Order of two Bloch levels at X in a tetragonal lattice with space group P4₂

A particle in the infinite continuum has H = −∇² + V, with

V = 0.6 C₁ + 0.3 C₂ − 0.3 C₃ + 0.6 C₄
C₁ = cos x + cos y
C₂ = cos x cos z − cos y cos z
C₃ = cos x sin z − cos y sin z
C₄ = sin x sin y cos z

The coordinates are the phases bᵢ·r of the cell's reciprocal basis, so ∇² = ∂x² + ∂y² + 1.5∂z², with energies in units of ħ²b₁²/2m. Reciprocal vectors G = (h, j, l) have integer entries, and |G|² = h² + j² + 1.5l².

At Bloch vector k = (1/2, 0, 0), sector A is odd under (x, y, z) → (−x, −y, z). Sector B is even under (−x, −y, z). Bound their lowest levels, E_A and E_B, and Δ = E_B − E_A.

Bounds are rounded outwards (lower ones down, upper ones up), and each term in a sum's upper bound is rounded up. Percentages, and bounds on Δ for this V, come from the printed numbers.

Term by term V ≥ −(0.6×2 + 0.3×2 + 0.3×2 + 0.6×1) = −3, and subdividing the cell proves V ≥ v = −1.22.

Sector A has symmetrized waves of kinetic energy 0.25, 1.25, 1.25, …, of which 14 are needed.

function | kinetic energy t | mean square
f₁ = sin(x/2) | 0.25 | 1/2
f₂ = sin(x/2 + y) | 1.25 | 1/2
f₃ = sin(x/2 − y) | 1.25 | 1/2
f₄ = sin(x/2) sin z | 1.75 | 1/4
f₅ = sin(x/2) cos z | 1.75 | 1/4
f₆ = sin(3x/2) | 2.25 | 1/2
f₇ = sin(x/2 + y) sin z | 2.75 | 1/4
f₈ = sin(x/2 + y) cos z | 2.75 | 1/4
f₉ = sin(x/2 − y) sin z | 2.75 | 1/4
f₁₀ = sin(x/2 − y) cos z | 2.75 | 1/4
f₁₁ = sin(3x/2) sin z | 3.75 | 1/4
f₁₂ = sin(3x/2) cos z | 3.75 | 1/4
f₁₃ = sin(3x/2 + y) cos z | 4.75 | 1/4
f₁₄ = sin(3x/2 − y) cos z | 4.75 | 1/4

C₁f₁ = −(1/2) f₁ + (1/2) f₂ + (1/2) f₃ + (1/2) f₆
C₂f₁ = −(1/2) f₅ − (1/2) f₈ − (1/2) f₁₀ + (1/2) f₁₂
C₃f₁ = −(1/2) f₄ − (1/2) f₇ − (1/2) f₉ + (1/2) f₁₁
C₄f₁ = (1/4) f₈ − (1/4) f₁₀ − (1/4) f₁₃ + (1/4) f₁₄
Vf₁ = −0.3 f₁ + 0.3 f₂ + 0.3 f₃ + 0.15 f₄ − 0.15 f₅ + 0.3 f₆ + 0.15 f₇ + 0.15 f₉ − 0.3 f₁₀ − 0.15 f₁₁ + 0.15 f₁₂ − 0.15 f₁₃ + 0.15 f₁₄

So f₁ has energy θ = 0.25 − 0.3 = −0.05, and squared couplings (after normalization) w₂ = 0.3² = 0.09, w₃ = 0.3² = 0.09, w₄ = 0.15²/2 = 0.01125, w₅ = 0.15²/2 = 0.01125, w₆ = 0.3² = 0.09, w₇ = 0.15²/2 = 0.01125, w₉ = 0.15²/2 = 0.01125, w₁₀ = 0.3²/2 = 0.045, w₁₁ = 0.15²/2 = 0.01125, w₁₂ = 0.15²/2 = 0.01125, w₁₃ = 0.15²/2 = 0.01125 and w₁₄ = 0.15²/2 = 0.01125. Orthogonal to f₁, H ≥ t + v ≥ 1.25 − 1.22 = 0.03. By the Schur complement, any E below 0.03 with Σ w/(t + v − E) ≤ θ − E is a lower bound. At E = −0.52 the sum is 0.18/0.55 + 0.0225/1.05 + 0.09/1.55 + 0.0675/2.05 + 0.0225/3.05 + 0.0225/4.05 ≤ 0.328 + 0.022 + 0.059 + 0.033 + 0.008 + 0.006 = 0.456, and θ − E = 0.47, so E_A ≥ −0.52. Temple's inequality, with variance Σw = 0.405 and the second level at least 0.03, gives −0.05 − 0.405/0.08 ≥ −5.12. V averages 0 in f₂, so f₁ + u f₂ has energy (−0.05 + 0.6 u + 1.25 u²)/(1 + u²), and u = −0.22 gives E_A ≤ −0.11.

Sector B starts at t = 0.25, 1.25, 1.25, …, of which 14 are needed.

function | t | mean square
g₁ = cos(x/2) | 0.25 | 1/2
g₂ = cos(x/2 + y) | 1.25 | 1/2
g₃ = cos(x/2 − y) | 1.25 | 1/2
g₄ = cos(x/2) cos z | 1.75 | 1/4
g₅ = cos(x/2) sin z | 1.75 | 1/4
g₆ = cos(3x/2) | 2.25 | 1/2
g₇ = cos(x/2 + y) cos z | 2.75 | 1/4
g₈ = cos(x/2 + y) sin z | 2.75 | 1/4
g₉ = cos(x/2 − y) cos z | 2.75 | 1/4
g₁₀ = cos(x/2 − y) sin z | 2.75 | 1/4
g₁₁ = cos(3x/2) cos z | 3.75 | 1/4
g₁₂ = cos(3x/2) sin z | 3.75 | 1/4
g₁₃ = cos(3x/2 + y) cos z | 4.75 | 1/4
g₁₄ = cos(3x/2 − y) cos z | 4.75 | 1/4

C₁g₁ = (1/2) g₁ + (1/2) g₂ + (1/2) g₃ + (1/2) g₆
C₂g₁ = (1/2) g₄ − (1/2) g₇ − (1/2) g₉ + (1/2) g₁₁
C₃g₁ = (1/2) g₅ − (1/2) g₈ − (1/2) g₁₀ + (1/2) g₁₂
C₄g₁ = −(1/4) g₇ + (1/4) g₉ − (1/4) g₁₃ + (1/4) g₁₄
Vg₁ = 0.3 g₁ + 0.3 g₂ + 0.3 g₃ + 0.15 g₄ − 0.15 g₅ + 0.3 g₆ − 0.3 g₇ + 0.15 g₈ + 0.15 g₁₀ + 0.15 g₁₁ − 0.15 g₁₂ − 0.15 g₁₃ + 0.15 g₁₄

Here θ = 0.25 + 0.3 = 0.55, and w₂ = 0.3² = 0.09, w₃ = 0.3² = 0.09, w₄ = 0.15²/2 = 0.01125, w₅ = 0.15²/2 = 0.01125, w₆ = 0.3² = 0.09, w₇ = 0.3²/2 = 0.045, w₈ = 0.15²/2 = 0.01125, w₁₀ = 0.15²/2 = 0.01125, w₁₁ = 0.15²/2 = 0.01125, w₁₂ = 0.15²/2 = 0.01125, w₁₃ = 0.15²/2 = 0.01125 and w₁₄ = 0.15²/2 = 0.01125. E must stay below 1.25 − 1.22 = 0.03. At E = −0.25 the sum is 0.18/0.28 + 0.0225/0.78 + 0.09/1.28 + 0.0675/1.78 + 0.0225/2.78 + 0.0225/3.78 ≤ 0.643 + 0.029 + 0.071 + 0.038 + 0.009 + 0.006 = 0.796, and θ − E = 0.8, so E_B ≥ −0.25. Temple fails, as 0.03 ≤ θ. V averages 0 in g₂, so g₁ + u g₂ has energy (0.55 + 0.6 u + 1.25 u²)/(1 + u²), and u = −0.37 gives E_B ≤ 0.44.

So far −0.14 ≤ Δ ≤ 0.96, which leaves the order open. Now let P project on a sector's n functions of least kinetic energy, listed above or not. Ritz's upper bound ignores the rest. Schur's lower bound keeps the couplings to them, but lowers V to −1.22 among them. Aronszajn's lowers W = V + 1.22 ≥ 0 to WP(PWP)⁻¹PW, and also bounds the second level, which Temple's inequality needs.

sector | n | Ritz (upper) | Schur | Aronszajn | Temple | (upper − best lower)/splitting | time
A | 1 | −0.05 | −0.51 | −0.40 | −5.12 | 65% | 4 ms
A | 3 | −0.205 | −0.316 | −0.301 | −0.490 | 18% | 4 ms
A | 10 | −0.253 | −0.282 | −0.278 | −0.329 | 4.6% | 5 ms
A | 24 | −0.27185 | −0.27290 | −0.27284 | −0.27761 | 0.18% | 6 ms
A | 53 | −0.272692 | −0.272732 | −0.272731 | −0.273045 | 0.0072% | 11 ms
A | 122 | −0.27272703 | −0.27272732 | −0.27272732 | −0.27273120 | 5.4×10⁻⁵% | 32 ms
B | 1 | 0.55 | −0.25 | −0.14 | no bound | 128% | 4 ms
B | 3 | 0.40 | 0.10 | 0.15 | −1.98 | 46% | 4 ms
B | 10 | 0.288 | 0.257 | 0.260 | 0.140 | 5.2% | 5 ms
B | 24 | 0.2698 | 0.2680 | 0.2681 | 0.2517 | 0.31% | 6 ms
B | 53 | 0.26842 | 0.26831 | 0.26831 | 0.26664 | 0.020% | 12 ms
B | 122 | 0.26832908 | 0.26832846 | 0.26832847 | 0.26831103 | 0.00011% | 36 ms

Hence 0.54105550 ≤ Δ ≤ 0.54105640, and A is lower. Among all the levels at this k (uncertified), E_A is band 1 and E_B is band 2.

First-order perturbation theory gives Δ = 0.6. Second order gives −0.05 − 0.18/1 − 0.0225/1.5 − 0.09/2 − 0.0675/2.5 − 0.0225/3.5 − 0.0225/4.5 ≈ −0.3284 for A, which is provably too low, by about 10% of |Δ|. For B it gives 0.55 − 0.18/1 − 0.0225/1.5 − 0.09/2 − 0.0675/2.5 − 0.0225/3.5 − 0.0225/4.5 ≈ 0.2716, which is provably too high, by about 0.60% of |Δ|.

By Hellmann–Feynman, ⟨C⟩ is a level's slope in that term's amplitude. The means in the converged states are uncertified, and the last column is proved.

term | mean in f₁ | in state A | in g₁ | in state B | Δ without the term
C₁ | −1/2 | −1.06 | 1/2 | −0.16 | [−0.000001, 0.000001]
C₂ | 0 | −0.06 | 0 | −0.19 | [0.560, 0.561]
C₃ | 0 | 0.06 | 0 | 0.18 | [0.560, 0.561]
C₄ | 0 | −0.03 | 0 | −0.05 | [0.546, 0.547]